CH₃ torsion in 4-acetylpyridine: the A–E splitting

The CH₃ group of 4-acetylpyridine (SMILES CC(=O)c1ccncc1), with the dihedral O–C–C–C near 0°, turns about its C–C bond. In cm⁻¹, on 2π-periodic functions,

H = −5.3 d²/dφ² + V, V = 568(1 − cos 3φ)/2 − 17(1 − cos 6φ)/2.

V was fitted to MP2/def2-TZVP energies along a relaxed scan, and F = 5.3 comes from the reduced moment of inertia; the rounded numbers define H.

H mixes the waves exp(imφ) only within a class of m modulo 3. Let E_A and E_E be the lowest levels for m ≡ 0 and m ≡ 1, and bound δ = E_E − E_A. All claims are about this model, not about experiment.

Bounds, including derived ones, are rounded outwards (lower ones down, upper ones up). Widths, ratios and the difference of two Ritz values come from the printed numbers.

With c = cos 3φ, V = 267 − 284c + 17c² ≥ 0. The positive function exp(bc) has local energy Hψ/ψ = V + 47.7(bc − b²(1 − c²)). At b = 1.5 that is 159.675 − 212.45c + 124.325c², least at c = 0.854, so by Barta's inequality both levels are at least 68.91.

In plane waves the diagonal is 5.3m² + 275.5, and m is coupled to m ± 3 by −142 and to m ± 6 by 4.25. For E_E keep the 5 waves m = −5, −2, 1, 4, 7, whose diagonal entries are 408, 296.7, 280.8, 360.3, 535.2. The lowest eigenvector of this block is about (0.241, 0.581, 0.667, 0.383, 0.113), and gives E_E ≤ 77.70.

Since V ≥ 0 and E_E ≤ 77.7, on the omitted waves H − E_E is at least the diagonal matrix 5.3m² − 77.7, which is 261.5 at m = −8, 452.3 at m = 10, 563.6 at m = −11 and 818 at m = 13, and larger beyond. Eliminating them (a Schur complement) therefore takes at most Σₘ H_am H_mb/(5.3m² − 77.7) from the block, as a matrix in a and b. The corners lose 142²/261.5 + 4.25²/563.6 = 77.141 at m = −5 and 142²/452.3 + 4.25²/818 = 44.603 at m = 7; the off-diagonal entries beside them lose −2.31 and −1.33, and the diagonal loses 0.0691 at m = −2 and 0.0399 at m = 4. With 72.18 subtracted from its diagonal, the lowered block has the positive pivots 258.7, 149.0, 77.57, 42.41, 0.39. So E_E ≥ 72.18.

Keeping more waves of least |m| in each class gives:

waves | E_A | E_E | δ | width/final δ | time
1 | ≤ 275.5 | ≤ 280.9 | no bound | – | 2 ms
3 | [−18, 99] | [−394, 103] | [−493, 121] | 380000 | 10 ms
5 | [73.71, 76.92] | [72.18, 77.70] | [−4.8, 4.0] | 5500 | 20 ms
7 | [75.177, 75.243] | [75.15, 75.29] | [−0.10, 0.12] | 140 | 50 ms
9 | [75.19645, 75.19699] | [75.1978, 75.1994] | [0.0008, 0.0030] | 1.4 | 50 ms
11 | [75.1965633, 75.1965649] | [75.1981741, 75.1981802] | [0.0016092, 0.0016169] | 0.0048 | 70 ms
13 | [75.196563578, 75.196563579] | [75.198175126, 75.198175133] | [0.001611547, 0.001611555] | 5.0×10⁻⁶ | 90 ms

With 1 wave the omitted floor, 47.7 at |m| = 3, is not above the rounded upper bound 275.5, so E_A has no Schur bound. Barta's bound misses E_A by 6.3, or 3900 times δ, and the Schur bound overtakes it with 5 waves. The two levels' brackets separate with 9 waves. The difference of two Ritz values is no bound: with 7 waves it is 0.047. For 4-acetylpyridine the splitting is 48.312 to 48.314 MHz, 0.000304 of the free rotor's value 5.3 cm⁻¹.

Changing one thing at a time:

change | waves | E_A | δ | lower end/0.001611547
CD₃ (F = 2.68) | 17 | [53.925, 53.926] | [5.659×10⁻⁶, 5.660×10⁻⁶] | 0.00351
CT₃ (F = 1.81) | 21 | [44.471, 44.472] | [8.349×10⁻⁸, 8.350×10⁻⁸] | 5.18×10⁻⁵
cos 6φ term dropped | 15 | [79.196, 79.197] | [0.00138398, 0.00138399] | 0.859
coefficient 568 lowered to 480 | 13 | [68.267, 68.268] | [0.004316, 0.004317] | 2.68
coefficient 568 raised to 650 | 13 | [81.156, 81.157] | [0.0006815, 0.0006817] | 0.423

Without the term in cos 6φ H is Mathieu's operator with q = 568/47.7 ≈ 11.9078. The deep-well formula 286.2·√(2/π)·q^(3/4)·exp(−4√q) gives 0.001482, which is 1.07 times the certified 0.00138398.

Gaps and ratios use the printed bounds unless stated. Intermediate decimals and uncertified values are each rounded from full precision. The final splitting is the row with 13 waves.